Free energy of the Blume–Emery–Griffiths model on the square lattice

The infinite square lattice has a site at each integer (x,y). Bonds join sites that differ by (1,0) or (0,1). Each site has a spin σ = +1, 0 or −1. The Boltzmann weight has a factor (4/5)^(σᵢσⱼ) · (3/2)^(σᵢ²σⱼ²) for each bond and 2^(σᵢ²) for each site. Z sums these weights on a box of N sites with free boundaries. Bound p = lim (ln Z)/N, which is −βf per site.

Bounds are rounded outwards (lower ones down, upper ones up). Gaps and percentages come from the printed numbers.

Give the states +, 0, − independent probabilities (9/19, 1/19, 9/19) on every site. By Gibbs–Bogoliubov, p is at least any state's entropy plus its mean log weight, here 0.8629 + 1.7950 ln(3/2) + (18/19) ln 2, so p ≥ 2.2473.

Order the sites by y, then x, and write the weight as a product of one factor W per site, which depends on that site and on a few earlier ones, its shield. Summing over the last site turns its W into a number R(shield), and so on backwards, so each site multiplies Z by between min R and max R. Moving a positive factor from some sites in one W to their translates in another leaves p unchanged, and can make R more even. Site 0 is the origin, and its shield is the first k of 1, 2, … = (−1,0), (0,−1), (1,−1), (2,−1), (3,−1), (−2,0), (4,−1), (−3,0). Shield states are listed up to reversing all spins.

With nothing moved, only the sites that interact with site 0 matter.
W = (4/5)^(σ₀σ₁ + σ₀σ₂) · (3/2)^(σ₀²σ₁² + σ₀²σ₂²) · 2^(σ₀²), so R(++) = 72/25 + 1 + 225/32 = 8729/800, R(+0) = R(0+) = 12/5 + 1 + 15/4 = 143/20, R(+−) = 2×9/2 + 1 = 10, R(00) = 2×2 + 1 = 5.
Hence 5 ≤ e^p ≤ 8729/800, and 1.609 ≤ p ≤ 2.390.

At k = 2, move factors from 1 to 0 and 2 to 0.
W = (4/5)^(σ₀σ₁ + σ₀σ₂) · (3/2)^(2σ₀² + σ₀²σ₁² + σ₀²σ₂² − σ₁² − σ₂²) · 2^(σ₀²), so R(++) = 2.880 + 0.444 + 7.031 ≈ 10.36, R(+0) = R(0+) = 3.600 + 0.667 + 5.625 = 9.892, R(+−) = 2×4.500 + 0.444 = 9.444, R(00) = 2×4.50 + 1 = 10.00.
Hence, rounding outwards, 9.444 ≤ e^p ≤ 10.36, and 2.245 ≤ p ≤ 2.338.

At k = 3, move factors from 1 to 0; 2 to 0; 1,2 to 0,3 and 2,3 to 1,0.
W = (4/5)^(σ₀σ₁ + σ₀σ₂) · (3/2)^(σ₀² + σ₀²σ₁² + σ₀²σ₂² − σ₂²) · 2^(σ₀²) · (58/39)^(σ₀² − σ₁²) · (43/41)^(σ₀σ₃ − σ₁σ₂) · (104/105)^(σ₀σ₁ − σ₂σ₃), so R(+++) = 9.827, R(++0) = 9.916, R(++−) = 10.02, R(+0+) = 9.827, R(+00) = 9.917, R(+0−) = 3.40 + 0.67 + 5.96 = 10.03, R(+−+) = 9.822, R(+−0) = 9.910, R(+−−) = 10.02, R(0++) = 9.821, R(0+0) = 3.569 + 0.667 + 5.577 = 9.813, R(0+−) = 9.824, R(00+) = 9.933, R(000) = 9.923.
Hence, rounding outwards, 9.812 ≤ e^p ≤ 10.03, and 2.283 ≤ p ≤ 2.306.

At k = 4, move factors from 1 to 0; 2 to 0; 1,2 to 0,3; 1,3 to 0,4 and 2,3 to 1,0.
W = (4/5)^(σ₀σ₁ + σ₀σ₂) · (3/2)^(σ₀²σ₁² + σ₀²σ₂²) · 2^(σ₀²) · (121/81)^(σ₀² − σ₁²) · (82/55)^(σ₀² − σ₂²) · (41/39)^(σ₀σ₃ − σ₁σ₂) · (91/92)^(σ₀σ₄ − σ₁σ₃) · (96/97)^(σ₀σ₁ − σ₂σ₃). The 41 sums run from R(0+0−) = 3.6246 + 0.6707 + 5.5410 ≈ 9.836 to R(++++) = 2.880 + 0.436 + 6.639 = 9.955.
Hence, rounding outwards, 9.836 ≤ e^p ≤ 9.956, and 2.286 ≤ p ≤ 2.299.

Next, arbitrary moved factors are optimized for each side separately, the lower one by a local search. The upper bound is then the Markov entropy decomposition, which replaces the entropy per site by that of a site given its shield. Gaps are relative to Δ = p − 1.9211, the gain over uniformly random states, which is 0.374 at the midpoint of the best bounds.
k | shield states | p ≥ | p ≤ | gap/Δ | time
2 | 5 | 2.248 | 2.336 | 24% | 0.1 s
3 | 14 | 2.284 | 2.304 | 5.3% | 0.1 s
4 | 41 | 2.2923 | 2.2969 | 1.2% | 0.2 s
5 | 122 | 2.2928 | 2.2967 | 1.0% | 0.2 s
6 | 365 | 2.2940 | 2.2952 | 0.32% | 0.5 s
7 | 1,094 | 2.29417 | 2.29505 | 0.24% | 1 s
8 | 3,281 | 2.29446 | 2.29474 | 0.075% | 7 s

Adding (1,−1) at k = 3 divides the gap by 4.4, while adding (3,−1) at k = 5 removes 15% of it. The Bethe approximation, 2.2925, lies 0.52% of Δ below the best lower bound. At k = 6, the upper bound is 2.390 with nothing moved, 2.3360 with one-site factors and 2.2952 with pairs, as with all factors.

The local distribution that attains the k = 8 upper bound has, uncertified, ⟨σᵢσⱼ⟩ = −0.221, ⟨σᵢ²σⱼ²⟩ = 0.910 and ⟨σᵢ²⟩ = 0.953, against 0, 0.898 and 0.947 in the product state. With the weight 2^(σᵢ²) changed to w^(σᵢ²), w = 40/21 gives p ≤ 2.24828 and w = 21/10 gives p ≤ 2.34131. As p is convex in ln w, with slope ⟨σᵢ²⟩, chords to p ≥ 2.29446 prove 0.946 ≤ ⟨σᵢ²⟩ ≤ 0.961, averaged over sites.